The magnetization curve of the spin-½ Heisenberg chain of edge-sharing pentagons

Each cell n ∈ ℤ has spins aₙ, bₙ and cₙ of length ½ (ħ = 1), and

H = H₀ − h Sᶻ_total, with H₀ = Σₙ [aₙ·bₙ₊₁ + bₙ·cₙ + cₙ·aₙ₊₁ − 1.5 aₙ·bₙ].

Bound M, the ground state's Sᶻ per cell, for h ≥ 0.

Bounds on energies, M and h are rounded outwards (lower ones down, upper ones up). Widths come from the printed bounds.

Let e(h) be the ground-state energy per cell. At h = 1.4, the translates of

K = a₁·b₂ + b₁·c₁ + c₁·a₂ − 0.75 a₁·b₁ − 0.75 a₂·b₂ − 0.86 aᶻ₁ − 0.54 aᶻ₂ − 0.54 bᶻ₁ − 0.86 bᶻ₂ − 1.4 cᶻ₁

add up to H. The lowest sectors of K begin at −1.773 for total Sᶻ = −½ (10 states), −2.07801 for ½ (10), −2.070 for 3/2 (5) and −1.725 for 5/2 (1). So e(1.4) ≥ −2.079.

Below, L ≤ e comes in the same way from clusters of up to ten spins, with the best added operator that cancels between translates. These are separate certificates, which are not printed, and L(1.4) = −1.922 improves on the bound from K. A matrix-product state with ⟨H₀⟩ ≤ ε and magnetization m (both rounded safely) gives e ≤ U = ε − hm, rounded up. Reversing all spins shows that M ≥ 0 for h > 0. A ground state at h is a trial state at h′, so (h′ − h)M ≤ U(h) − L(h′), and the best h′ on each side gives the last column. A cluster certificate proves M = 1.5 for h > 1.739.

h | ε | m | U | L | proved M
0 | −1.4326 | 0 | −1.4326 | −1.499 | within ±0.21
0.2 | −1.4244 | 0.0824 | −1.4408 | −1.5 | 0 to 0.29
0.4 | −1.3981 | 0.1698 | −1.466 | −1.515 | 0 to 0.38
0.6 | −1.3492 | 0.2671 | −1.5094 | −1.554 | 0.02 to 0.50
0.8 | −1.2361 | 0.424 | −1.5753 | −1.615 | 0.15 to 0.58
1 | −1.1748 | 0.5 | −1.6748 | −1.706 | 0.30 to 0.62
1.2 | −1.1748 | 0.5 | −1.7748 | −1.806 | 0.39 to 0.74
1.4 | −0.852 | 0.7477 | −1.8987 | −1.922 | 0.48 to 0.99
1.6 | −0.4766 | 0.9971 | −2.0719 | −2.096 | 0.74 to 1.27
1.8 | 0.375 | 1.5 | −2.325 | −2.325 | 1.5

The trial states stay at m ≈ 1/2 (1/3 of saturation) from h = 1 to 1.2, but with U − L up to 0.0312 there, M is held only loosely. The trial state at h = 1 has, averaged over n, ⟨aᶻₙ⟩ = 0.269, ⟨bᶻₙ⟩ = 0.269, ⟨cᶻₙ⟩ = −0.038, ⟨aₙ·bₙ₊₁⟩ = −0.065, ⟨bₙ·cₙ⟩ = −0.430, ⟨cₙ·aₙ₊₁⟩ = −0.430 and ⟨aₙ·bₙ⟩ = 0.167.

At h = 1.2, the rows 0.8 and 1.4 give (−1.615 + 1.7748)/0.4 ≤ M ≤ (−1.7748 + 1.922)/0.2. That interval depends on the cluster (a run of sites in the order a₁, b₁, c₁, a₂, …) as follows. The row a₁…b₂ beats the −2.079 of K on the same cluster, because K has only simple weights and no other added operator.

best of up to three clusters of each length, by the sum of both L | L(0.8) | L(1.4) | M(1.2) | width, as a part of saturation | time
a₁…b₂ | −1.876 | −2.075 | 0 to 1.5 | 100% | 0.07 s
a₁…c₂ | −1.789 | −2.075 | 0 to 1.5 | 100% | 0.1 s
c₁…c₃ | −1.682 | −1.979 | 0.23 to 1.03 | 53% | 0.2 s
b₁…c₃ | −1.656 | −1.939 | 0.29 to 0.83 | 36% | 0.6 s
b₁…a₄ | −1.62 | −1.926 | 0.38 to 0.76 | 25% | 2 s
first table (up to 10 spins) | −1.615 | −1.922 | 0.39 to 0.74 | 23% | 15 s

The rounded table can't prove an exactly flat plateau, but it limits how wide one can be. A state of magnetization M has ⟨H₀⟩ ≥ L + hM for every row of the first table. To be a ground state it must lie at or below every trial energy, which is possible only between the fields listed here for chosen values of M, and in any case not beyond the saturation bound 1.739.

M | ⟨H₀⟩ ≥ | lowest h | highest h
0 | −1.499 | 0 | (−1.3492 + 1.499)/0.2671 ≤ 0.57
1/2 | −1.206 | (−1.206 + 1.3492)/(0.5 − 0.2671) ≥ 0.61 | (−0.852 + 1.206)/(0.7477 − 0.5) ≤ 1.43
1 | −0.496 | (−0.496 + 0.852)/(1 − 0.7477) ≥ 1.41 | (0.375 + 0.496)/(1.5 − 1) ≤ 1.75